Building a superpotential for a sum of two powers in two dimensions, one function at a time

In the continuum in two dimensions, H = −∇² + V(r) (ħ = 1, mass ½), with V(r) = r^(3/2) − 1/√r. Bound the lowest level E with m = 0 and with |m| = 1 by factorizing H. Errors are relative to the kinetic energy.

Bounds are rounded outwards (lower ones down, upper ones up). Errors come from the printed numbers, unless stated otherwise.

For m = 0 and any φ(r), let A = d/dr − 1/(2r) + φ. On reduced radial functions H = A†A + L, where L = V + φ′ + φ/r − φ², so E ≥ inf L (Barta), as A†A ≥ 0. If the solution of Au = 0 has a finite norm and energy, it gives the upper bound ⟨L⟩. Maximizing inf L is a convex problem. Of 34 candidate terms, each step adds the one that does best and can be rounded and proved in interval arithmetic, with near ties going to the shorter formula. A few of the others, picked by rank, are compared with it, using unrounded and uncertified optima. The tables give each step's bounds, L at a few radii, and the time to round and prove the lower bound. Errors are measured from the middle of the node count's interval.

1. Alone, √r leaves an error of 21%. Using √(0.2 + r) instead would make it 1.6 times as large, and using a constant instead would make it 4.0 times as large. With φ = √r, L = 0.5/√r − r + r^(3/2) ≥ 0.47, tightest at r ≈ 0.81. Here u = √r exp(−2r^(3/2)/3).
2. Adding r e^(−2r) removes 76% of the error. That gain would be 87% as large with r/(0.25 + r²), under 1% with √(2 + r) and under 1% with 1/r^(1/4). With φ = 1.15√r − 0.79r e^(−2r), L = 0.725/√r − 1.3225r + r^(3/2) − 1.58e^(−2r) + 1.58r e^(−2r) + 1.817r^(3/2) e^(−2r) − 0.6241r²e^(−4r) ≥ 0.627, tightest at r ≈ 0.34 and 1.2. Here u = √r exp(−23r^(3/2)/30 − 0.1975e^(−2r) − 0.395r e^(−2r)).
3. Adding r e^(−25r²) removes 24% of the error. That gain would be 211% as large with r^(3/4) (which couldn't be rounded and proved), 1.3% with 1/(2 + r) and under 1% with 1/√r. With φ = 1.15√r − 0.836r e^(−2r) − 0.25r e^(−25r²), L = 0.725/√r − 1.3225r + r^(3/2) − 1.672e^(−2r) + 1.672r e^(−2r) + 1.9228r^(3/2) e^(−2r) − 0.698896r²e^(−4r) − 0.5e^(−25r²) + 0.575r^(3/2) e^(−25r²) − 0.418r²e^(−r(2 + 25r)) − 0.0625r²e^(−50r²) + 12.5r²e^(−25r²) ≥ 0.639, tightest at r ≈ 0.15, 0.46 and 1.2.

A validated node count gives 0.67614 < E < 0.67615, with a kinetic energy near 1.00.
step | lower | error | upper | error | L(0.06) | L(0.38) | L(0.81) | L(1.4) | L(2) | time
1 | 0.47 | 21% | 0.692 | 1.6% | 2.00 | 0.67 | 0.47 | 0.68 | 1.18 | 9 ms
2 | 0.627 | 4.9% | 0.6779 | 0.18% | 1.600 | 0.629 | 0.650 | 0.635 | 0.818 | 30 ms
3 | 0.639 | 3.7% | 0.6778 | 0.17% | 1.115 | 0.650 | 0.660 | 0.647 | 0.825 | 60 ms

Refitting without one term multiplies the final unrounded error by ∞ (√r), 5.7 (r e^(−2r)) and 1.4 (r e^(−25r²)).

For |m| = 1, L = V + φ′ + 3φ/r − φ².

1. Alone, √r leaves an error of 16%. Using √(0.5 + r) instead would make it 1.4 times as large, and using a constant instead would make it 2.7 times as large. With φ = √r, L = 2.5/√r − r + r^(3/2) ≥ 2.36, tightest at r ≈ 1.4. Here u = r^(3/2) exp(−2r^(3/2)/3).
2. Adding r/√(25 + r²) removes 95% of the error. That gain would be 92% as large with r e^(−r). With φ = 0.32√r + 2.98r/√(25 + r²), L = 0.12/√r − 0.1024r + r^(3/2) + 11.92/√(25 + r²) − 1.9072r^(3/2)/√(25 + r²) − 8.8804r²/(25 + r²) − 2.98r²/(25 + r²)^(3/2) ≥ 2.612, tightest at r ≈ 1.7. Here u = r^(3/2) exp(−16r^(3/2)/75 − 2.98√(25 + r²)).
3. Adding r e^(−0.04r²) removes 74% of the error. That gain would be 87% as large with r/(25 + r²). With φ = 0.35√r + 3.9r/√(25 + r²) − 0.2143r e^(−0.04r²), φ′ = 0.175/√r + 97.5/(25 + r²)^(3/2) + 0.008572(2r² − 25)e^(−0.04r²) and L ≥ 2.6216, tightest at r ≈ 0.98 and 2.0.

A validated node count gives 2.6249958 < E < 2.6249959, with a kinetic energy near 1.63.
step | lower | error | upper | error | L(0.3) | L(0.89) | L(1.4) | L(2.1) | L(3) | time
1 | 2.36 | 16% | 2.654 | 1.8% | 4.43 | 2.60 | 2.37 | 2.67 | 3.64 | 7 ms
2 | 2.612 | 0.80% | 2.62549 | 0.030% | 2.636 | 2.617 | 2.614 | 2.625 | 2.817 | 30 ms
3 | 2.6216 | 0.21% | 2.625009 | 0.00081% | 2.7037 | 2.6219 | 2.6230 | 2.6219 | 2.6502 | 50 ms

At step 3 the dual optimum (uncertified), the lowest-energy distribution that these terms can't rule out, puts probabilities 0.577 and 0.423 at r ≈ 0.967 and 2.14. Its ⟨r⟩ ≈ 1.46 and ⟨V⟩ ≈ 0.997 compare with the true 1.47 and 0.998.

These factorizations alone put the excitation energy between 1.943 and 1.987.